Free energy of a lattice gas with plaquette interactions

Each site of the infinite square lattice is empty (0) or occupied (1). Every 2×2 block has Boltzmann weight 2 with no particle, one particle or three particles; 1 with just an adjacent pair; and is otherwise forbidden. Bound κ = lim Z^(1/N), where Z sums these weights on a rectangle of N sites with free boundaries. The free energy per site is −kT ln κ.

Bounds are rounded outwards (lower ones down, upper ones up), and the gaps between them come from the printed numbers.

Let λₙ and μₙ be the growth factors of Z per row on an open strip and on a cylinder, with rows of n sites. Building Z column by column instead uses a matrix S that is symmetric, because the weights are mirror symmetric. Rayleigh's principle for S, with half of a strip as trial vector, gives κ^(n−m) ≥ λₙ/λₘ for odd m < n, and tr Sⁿ gives κⁿ ≤ μₙ for even n (Calkin–Wilf).

Each growth factor is the top eigenvalue of a transfer matrix T. Rows equivalent under spatial symmetry form one class. Entry (i, j) sums the weights of all rows of class j that can follow one of class i. Rows that are forbidden, or that nothing can follow, are left out.

Strip of 1, on 0, 1: T = [1 1; 1 1], so λ₁ = 2.
Strip of 2, on 00, 01, 11: T = [2 4 1; 2 1 2; 1 4 0] has the characteristic factor x³ − 3x² − 15x + 1, so λ₂ ≈ 5.6319.
Cylinder of 2, joined both ways round, on 00, 01, 11: T = [4 8 1; 4 1 4; 1 8 0] has the characteristic factor x² − 4x − 65, so μ₂ = 2 + √69 ≈ 10.307.
Strip of 3, on 000, 001, 010, 011, 101, 111: T = [4 8 4 4 4 1; 4 6 0 4 2 2; 4 0 1 4 0 4; 2 4 2 4 0 0; 4 4 0 0 1 4; 1 4 4 0 4 0] maps (40, 30, 20, 19, 23, 20) to (668, 502, 336, 316, 383, 332), so 332/20 ≤ λ₃ ≤ 336/20. Numerically, λ₃ ≈ 16.697.
Cylinder of 3, on 000, 001, 011, 111: T = [8 24 12 1; 8 2 8 4; 4 8 0 0; 1 12 0 0] maps (58, 30, 19, 17) to (1429, 744, 472, 418), so 418/17 ≤ μ₃ ≤ 472/19. Numerically, μ₃ ≈ 24.725.
Strip of 4, on 0000, 0001, 0010, 0011, 0101, 0110, 0111, 1001, 1011, 1111: T = [8 16 16 8 16 4 4 8 8 1; 8 12 8 12 4 0 4 4 10 2; 8 8 2 4 2 4 10 0 4 4; 4 12 4 0 4 8 4 8 0 0; 8 4 2 4 1 0 4 0 2 8; 4 0 8 16 0 0 0 0 0 0; 2 4 10 4 4 0 0 0 8 0; 8 8 0 16 0 0 0 2 8 4; 4 10 4 0 2 0 8 4 0 0; 1 4 8 0 16 0 0 4 0 0] maps (39, 29, 20, 20, 15, 13, 13, 22, 15, 13) to (1909, 1436, 988, 976, 749, 636, 654, 1080, 748, 643), so 976/20 ≤ λ₄ ≤ 654/13. Numerically, λ₄ ≈ 49.341.
Cylinder of 4, on 0000, 0001, 0011, 0101, 0111, 1111: T = [16 64 32 32 16 1; 16 20 16 4 24 4; 8 16 32 0 0 0; 16 8 0 1 8 16; 4 24 0 4 16 0; 1 16 0 32 0 0] maps (34, 18, 12, 12, 10, 9) to (2633, 1420, 944, 924, 776, 706), so 924/12 ≤ μ₄ ≤ 1420/18. Numerically, μ₄ ≈ 78.133.

Each eigenvalue lies between a Rayleigh quotient and the largest ratio (Tv)ᵢ/vᵢ of a positive vector (Collatz–Wielandt), and what follows uses those enclosures unrounded, or the exact values. The table skips some odd n, takes the best m, and gives the least gap so far in ln κ over the estimated entropy, Δ ≈ 0.480 per site.
n | m | κ ≥ | κ ≤ | gap/Δ | time
2 | 1 | 2.8159 | 3.2104 | 27% | <0.01 s
3 | 1 | 2.8894 | – | 22% | <0.01 s
4 | 3 | 2.9549 | 2.9731 | 1.3% | <0.01 s
5 | 3 | 2.9561 | – | 1.2% | <0.01 s
6 | 5 | 2.9566 | 2.9583 | 0.12% | <0.01 s
8 | 7 | 2.95677 | 2.95694 | 0.012% | <0.01 s
10 | 9 | 2.956790 | 2.956810 | 0.0014% | 0.01 s
12 | 11 | 2.9567932 | 2.9567956 | 0.00017% | 0.03 s
14 | 13 | 2.95679358 | 2.95679388 | 2.1×10⁻⁵% | 0.1 s
16 | 15 | 2.956793641 | 2.956793679 | 2.7×10⁻⁶% | 0.5 s

Parity matters here: λ₃/λ₂ = 2.9648 exceeds κ and μ₃^(1/3) = 2.913 is below κ. The trial vector may also weight the states 0, 1 along each side of the strip: (3, 2) lifts √(λ₃/λ₁) from 2.8894 to 2.9527, and (2, 1) lifts √(λ₅/λ₃) from 2.95612 to 2.95666.

Altogether 1.084105451 ≤ ln κ ≤ 1.084105465. With all weights raised to the powers 1 ∓ 0.0005, μ₁₆ gives κ ≤ 2.955900738 and κ ≤ 2.957686944. As ln κ is convex in that power, chords to κ ≥ 2.956793641 bound its slope, the mean log weight per site: 0.604058 ≤ ⟨ln w⟩ ≤ 0.604147. So the entropy has 0.479958 ≤ ln κ − ⟨ln w⟩ ≤ 0.480048.